Weighted cluster bounds for the Hubbard model with correlated hopping on the two-leg ladder at n = 5/3

Spin-½ electrons move on an infinite one-dimensional lattice with sites A and B in each cell. Each cell's bonds, with the far end's cell offset in brackets, are of two types:
  α (legs): A–A(1), B–B(1)
  β (rungs): A–B
Each site has three bonds.

  H = Σ_bonds [−t T_ij + κ(X_ij + X_ji)] + Σ_sites U d_i,

with T_ij = Σ_σ (c†_iσ c_jσ + h.c.), n_i = n_i↑ + n_i↓, d_i = n_i↑ n_i↓ and X_ij = Σ_σ (c†_iσ c_jσ + h.c.) n_i,−σ. Here t = 1, κ = 0.6 and U = 8. There are n = 5/3 electrons per site, or 10/3 per cell, and e is the ground-state energy per site. How well do clusters of 2 to 8 sites bound e from below?

Bounds are rounded outwards (lower ones down, upper ones up), and levels are rounded down unless marked “about”. Unless stated otherwise, gaps and percentages come from the printed numbers.

Single bonds. Sharing each site's terms equally among its bonds writes H − μ Σ n_i, with μ = 8.6, as a sum of two-site operators h.
  α, 2 per cell: h = −T_12 + 0.6(X_12 + X_21) + (8/3)(d_1 + d_2) − (43/15)(n_1 + n_2). Its covalent and even ionic singlets form [[−86/15, −0.8], [−0.8, −46/15]]. With N = 0 to 4 electrons the lowest levels are 0, −58/15, −4.4 − (4/15)√34 ≥ −5.9550, −92/15 and −92/15.
  β, 1 per cell: the same h as α.
A cell has ⟨Σ n_i⟩ = 10/3, so e ≥ [2 × (−6.1334) − 6.1334 + 8.6 × 10/3]/2 ≥ 5.1332.

Upper bounds come from trial states. Uncorrelated sites, filled at random so as to minimize just the on-site terms, have energy 16/3. A Hartree–Fock state (local spins up to 0.17, a net spin of 0.17 per site) gives e ≤ 5.20413. Matrix-product states of bond dimension 16, 40 and 100 give e ≤ 5.17599, 5.17488 and 5.17467. A gap is the distance from a lower bound to 5.17467, relative to the energy 16/3 − 5.17467 ≈ 0.15866 gained over the uncorrelated sites.

Anderson's clusters. Averaging a ground state over the lattice's symmetries keeps its energy and gives equivalent terms equal means. All sites are equivalent. So if a cluster operator h has the same total coefficient, for each type of term, as one cell of H − μ Σ n_i, then 2e − (10/3)μ = ⟨h⟩, which is at least the lowest level λ of h over all sectors of particle number and Sᶻ. Each bound has its own best μ, and a cluster's means refer to a mixture of the lowest states of h with the right density. The table gives the lower bound on e when each total is shared equally, and when the shares are optimized. Sites are named by position, so B1 is site B of cell 1.
row | sites | shape | bonds | largest sector | equal weights | optimized | gap | seconds
(a) | A0 B0 A1 | path | 1α 1β | 9 | 5.10972 | 5.13333 | 26% | <0.1
(b) | A0 B0 A1 B1 | 4-ring | 2α 2β | 36 | 5.14724 | 5.14724 | 17% | <0.1
(c) | A0 A1 B1 A2 | star | 2α 1β | 36 | 5.12384 | 5.14782 | 17% | <0.1
(d) | A0 B0 A1 B1 A2 | 4-ring, one dangling site | 3α 2β | 100 | 5.14162 | 5.15067 | 15% | 0.1
(e) | A0 B0 A1 B1 A2 B2 | two 4-rings | 4α 3β | 400 | 5.14486 | 5.15104 | 15% | 0.2
(f) | A0 B0 A1 B1 A2 B2 A3 | two 4-rings, one dangling site | 5α 3β | 1225 | 5.15310 | 5.16064 | 8.8% | 2
(g) | A0 B0 A1 B1 A2 B2 A3 B3 | three 4-rings | 6α 4β | 4900 | 5.16283 | 5.16632 | 5.3% | 4
With equal weights (d) and (e) each lose to some smaller cluster. At equal size, optimized (c) beats (b) despite having fewer bonds.

Number the sites as listed, from 1. Row (c) has bonds α 12 24, β 23. Its optimized weights, at μ = 8.42, round to
  h = −2(T_12 + T_24)/2 − T_23 + 1.56(X_12 + X_42)/2 + 0.84(X_21 + X_24)/2 + 0.41 X_23 + 0.79 X_32 + 8.05(d_1 + d_4)/2 + 3.9 d_2 + 4.05 d_3 − 8.3(n_1 + n_4)/2 − 4.36 n_2 − 4.18 n_3.
With 0, 1, 2, … electrons the lowest levels are about 0.00, −5.99, −10.62, −14.47, −17.22, −17.59, −17.771, −17.771, −17.68. The proved minimum gives e ≥ [−17.77111 + 8.42 × 10/3]/2 ≥ 5.14777. A separate certificate, not shown, has less rounded coefficients, and its own minimum over all particle numbers gives 5.14782.

Row (d) has bonds α 13 24 35, β 12 34. Its optimized weights, at μ = 8.46, round to
  h = −0.72 T_13 − 0.44 T_24 − 0.84 T_35 − 0.29 T_12 − 0.71 T_34 + 0.65 X_13 + 0.31 X_24 + 0.23 X_31 + 0.36 X_35 + 0.22 X_42 + 0.63 X_53 + 0.06 X_12 + 0.3 X_21 + 0.37 X_34 + 0.47 X_43 + 3.2 d_1 + 3.23 d_2 + 3.13 d_3 + 3.21 d_4 + 3.23 d_5 − 3.36 n_1 − 3.35 n_2 − 3.48 n_3 − 3.38 n_4 − 3.35 n_5.
The levels are about 0.00, −4.79, −8.77, −12.10, −15.01, −17.25, −17.55, −17.78, −17.899, −17.897, −17.84. The proved minimum gives e ≥ [−17.89943 + 8.46 × 10/3]/2 ≥ 5.15028. A separate certificate with less rounded coefficients gives 5.15067.

Row (e) has bonds α 13 24 35 46, β 12 34 56. Its optimized weights, at μ = 8.41, round to
  h = −2(T_13 + T_24 + T_35 + T_46)/4 + 0.18(T_12 + T_56)/2 − 1.18 T_34 + 2.15(X_13 + X_24 + X_53 + X_64)/4 + 0.25(X_31 + X_35 + X_42 + X_46)/4 − 0.18(X_12 + X_21 + X_56 + X_65)/4 + 1.38(X_34 + X_43)/2 + 10.77(d_1 + d_2 + d_5 + d_6)/4 + 5.23(d_3 + d_4)/2 − 10.98(n_1 + n_2 + n_5 + n_6)/4 − 5.84(n_3 + n_4)/2.
The levels are about 0.00, −4.39, −7.66, −10.58, −13.40, −15.72, −17.40, −17.56, −17.68, −17.707, −17.731, −17.705, −17.64. The proved minimum gives e ≥ [−17.73129 + 8.41 × 10/3]/2 ≥ 5.15102. A separate certificate with less rounded coefficients gives 5.15104.

Row (g) has bonds α 13 24 35 46 57 68, β 12 34 56 78. In its certificate, at μ = 8.28, h is the sum over rows of the coefficient times the average of the operators.
operators | equal share | mean at equal shares (uncertified) | optimized coefficient, rounded
T_ij on α bonds, total −2:
  T_13, T_24, T_57, T_68 | 2/3 | −0.46 | −1.16
  T_35, T_46 | 1/3 | −0.43 | −0.84
T_ij on β bonds, total −1:
  T_12, T_78 | 1/2 | −0.47 | −0.08
  T_34, T_56 | 1/2 | −0.45 | −0.92
d_i, total 16:
  d_1, d_2, d_7, d_8 | 1/2 | 0.71 | 0.38
  d_3, d_4, d_5, d_6 | 1/2 | 0.62 | 15.62
X_ij on α bonds, total 2.4:
  X_13, X_24, X_75, X_86 | 1/3 | −0.48 | 0.28
  X_31, X_42, X_57, X_68 | 1/3 | −0.49 | 1.11
  X_35, X_46, X_53, X_64 | 1/3 | −0.46 | 1.01
X_ij on β bonds, total 1.2:
  X_12, X_21, X_78, X_87 | 1/2 | −0.49 | 0.09
  X_34, X_43, X_56, X_65 | 1/2 | −0.49 | 1.11
n_i, total −16.56:
  n_1, n_2, n_7, n_8 | 1/2 | 1.71 | −0.45
  n_3, n_4, n_5, n_6 | 1/2 | 1.62 | −16.11
The levels are about 0.00, −4.93, −9.36, −13.02, −16.29, −16.50, −16.68, −16.84, −16.99, −17.08, −17.17, −17.225, −17.267, −17.268, −17.267, −17.21, −17.12. The proved minimum gives e ≥ [−17.26775 + 8.28 × 10/3]/2 ≥ 5.16612. A separate certificate with less rounded coefficients gives 5.16632. Equal weights let ⟨n_1⟩ exceed ⟨n_3⟩ by 0.09, and the optimum brings both to about 1.67.

Reweighting (g) gains 0.00349, or 29% of its gap at equal weights. By the unrounded bounds of separate runs, reweighting only n_i gives 40% of that gain, only d_i gives 38%, only X_ij gives 25% and only T_ij gives 5%. Reweighting all but n_i gives 93%, all but d_i gives 93%, all but X_ij gives 89% and all but T_ij gives 94%.

The gap 0.00835 of (g) splits among the terms of H by the difference of their uncertified means:
term | coefficient per site | mean in the bound | in the best trial state | part of the gap
T_ij on α bonds | −1 | −0.43944 | −0.41069 | −0.02875
T_ij on β bonds | −0.5 | −0.47265 | −0.47268 | 0.00002
d_i | 8 | 0.66833 | 0.66821 | −0.00096
X_ij on α bonds | 1.2 | −0.46290 | −0.43161 | 0.03755
X_ij on β bonds | 0.6 | −0.50102 | −0.50020 | 0.00049

Result: 5.16632 ≤ e ≤ 5.17467, a gap of 5.3%. The lower bound comes from the separate certificate for row (g). The best mean-field energy found, 5.20413, is too high by 0.02946 to 0.03781.